Chiral Rabi model with a Kerr term: which of two sectors lies lower

A doublet (σz = ±1, σ₊ = σ₋† = |↑⟩⟨↓|) couples to untruncated oscillators a and b. In units of a's quantum,
H = a†a + b†b + σz + 0.1a†²a² + 0.6(aσ₊ + a†σ₋) + 0.6(b†σ₊ + bσ₋).
E₁ is the lowest energy among the states that H connects to |0,0,↓⟩ (no quanta in a, none in b), and E₂ the same for |0,1,↓⟩. Enclose E₂ − E₁.

Bounds are rounded outwards (lower ones down, upper ones up), and pivots are rounded down. Gaps come from the printed numbers.

First sector. aσ₊ annihilates |0,0,↓⟩, and b†σ₊ and a†σ₋ alternately generate |0,0,↓⟩, |0,1,↑⟩, |1,1,↓⟩, |1,2,↑⟩, |2,2,↓⟩, …. In this chain d(n) = ⟨n|H|n⟩ and β(n) = ⟨n−1|H|n⟩², counting sites from 0.
|j,j,↓⟩: d(2j) = j + j − 1 + 0.1j(j−1) = 0.1j² + 1.9j − 1, β(2j) = 0.36j.
|j,j+1,↑⟩: d(2j+1) = j + (j+1) + 1 + 0.1j(j−1) = 0.1j² + 1.9j + 2, β(2j+1) = 0.36(j+1).
Thus d = −1, 2, 1, 4, 3.2, 6.2, 5.6, 8.6, … and β = 0, 0.36, 0.36, 0.72, 0.72, 1.08, 1.08, 1.44, ….

Second sector. aσ₊ annihilates |0,1,↓⟩, and b†σ₊ and a†σ₋ alternately generate |0,1,↓⟩, |0,2,↑⟩, |1,2,↓⟩, |1,3,↑⟩, |2,3,↓⟩, ….
|j,j+1,↓⟩: d(2j) = j + (j+1) − 1 + 0.1j(j−1) = 0.1j² + 1.9j, β(2j) = 0.36j.
|j,j+2,↑⟩: d(2j+1) = j + (j+2) + 1 + 0.1j(j−1) = 0.1j² + 1.9j + 3, β(2j+1) = 0.36(j+2).
Thus d = 0, 3, 2, 5, 4.2, 7.2, 6.6, 9.6, … and β = 0, 0.72, 0.36, 1.08, 0.72, 1.44, 1.08, 1.8, ….

In the first sector, ψ = (20, −4, 1) has Σψ² = 417 and Σdψ² = −400 + 32 + 1 = −367, and the links subtract 2(80√0.36 + 4√0.36) ≥ 100.8, so ⟨H⟩ ≤ (−367 − 100.8)/417 ≤ −1.121. For any weight q > 0, a link can lower the energy by at most qψ(n)² + (β/q)ψ(n−1)², by a completed square. So H ≥ diag R, with R(n) = d(n) − q(n) − β(n+1)/q(n+1) and q(0) = 0. In the second sector, q(2j) = 1.6j and q(2j+1) = 1.6(j+2) give
R(2j) = 0.1j² + 1.9j − 1.6j − 0.225 = 0.1j² + 0.3j − 0.225,
R(2j+1) = 0.1j² + 1.9j + 3 − 1.6(j+2) − 0.225 = 0.1j² + 0.3j − 0.425.
Beyond site 3, R(n) ≥ R(5) = 0.575 ≥ x = −0.237, so there the pivots of H − x, eliminated inwards by p(n) = d(n) − x − β(n+1)/p(n+1), are at least q(n). From q(4) = 3.2, rounding down:
p(3): 5.237 − 0.72/3.2 → 5.012
p(2): 2.237 − 1.08/5.012 → 2.021
p(1): 3.237 − 0.36/2.021 → 3.058
p(0): 0.237 − 0.72/3.058 → 0.001
All are positive, so E₂ ≥ −0.237 > −1.121 ≥ E₁.

Conversely, for E₂, ψ = (50, −14, 4, −1) has Σψ² = 2713 and Σdψ² = 588 + 32 + 5 = 625, and the links subtract 2(700√0.72 + 56√0.36 + 4√1.08) ≥ 1263.4, so ⟨H⟩ ≤ (625 − 1263.4)/2713 ≤ −0.235. For E₁, q(2j) = 1.6j and q(2j+1) = 1.6(j+1) give
R(2j) = 0.1j² + 1.9j − 1 − 1.6j − 0.225 = 0.1j² + 0.3j − 1.225,
R(2j+1) = 0.1j² + 1.9j + 2 − 1.6(j+1) − 0.225 = 0.1j² + 0.3j + 0.175.
Beyond site 3, R(n) ≥ R(4) = −0.225 ≥ x = −1.124, and from q(4) = 3.2:
p(3): 5.124 − 0.72/3.2 → 4.899
p(2): 2.124 − 0.72/4.899 → 1.977
p(1): 3.124 − 0.36/1.977 → 2.941
p(0): 0.124 − 0.36/2.941 → 0.001
Hence 0.884 ≤ E₂ − E₁ ≤ −0.235 + 1.124 = 0.889.

With more digits, and the two gaps' sum relative to the splitting of about 0.887:
last site kept | E₁ | E₂ | both gaps/splitting | decided | time
1 | [−1.1242, −1.1155] | [−0.239, −0.223] | 0.028 | yes | 5 ms
2 | [−1.12274, −1.12193] | [−0.2356, −0.2342] | 0.0025 | yes | 7 ms
3 | [−1.122441, −1.122416] | [−0.235504, −0.235445] | 9.5e-5 | yes | 7 ms
So 0.886912 ≤ E₂ − E₁ ≤ 0.886996 from the last row, against 1 without the coupling. The last row's upper states have ⟨a†a⟩ ≈ 0.00375, ⟨b†b⟩ ≈ 0.0437 and ⟨σz⟩ ≈ −0.920, against ⟨a†a⟩ ≈ 0.00645, ⟨b†b⟩ ≈ 1.08 and ⟨σz⟩ ≈ −0.857 (uncertified).

With the couplings scaled by λ:
λ | E₂ − E₁
0.25 | [0.992, 0.993]
0.5 | [0.970, 0.971]
0.75 | [0.934, 0.935]
1 | [0.886, 0.887]
1.25 | [0.829, 0.830]
1.5 | [0.763, 0.764]
2 | [0.620, 0.621]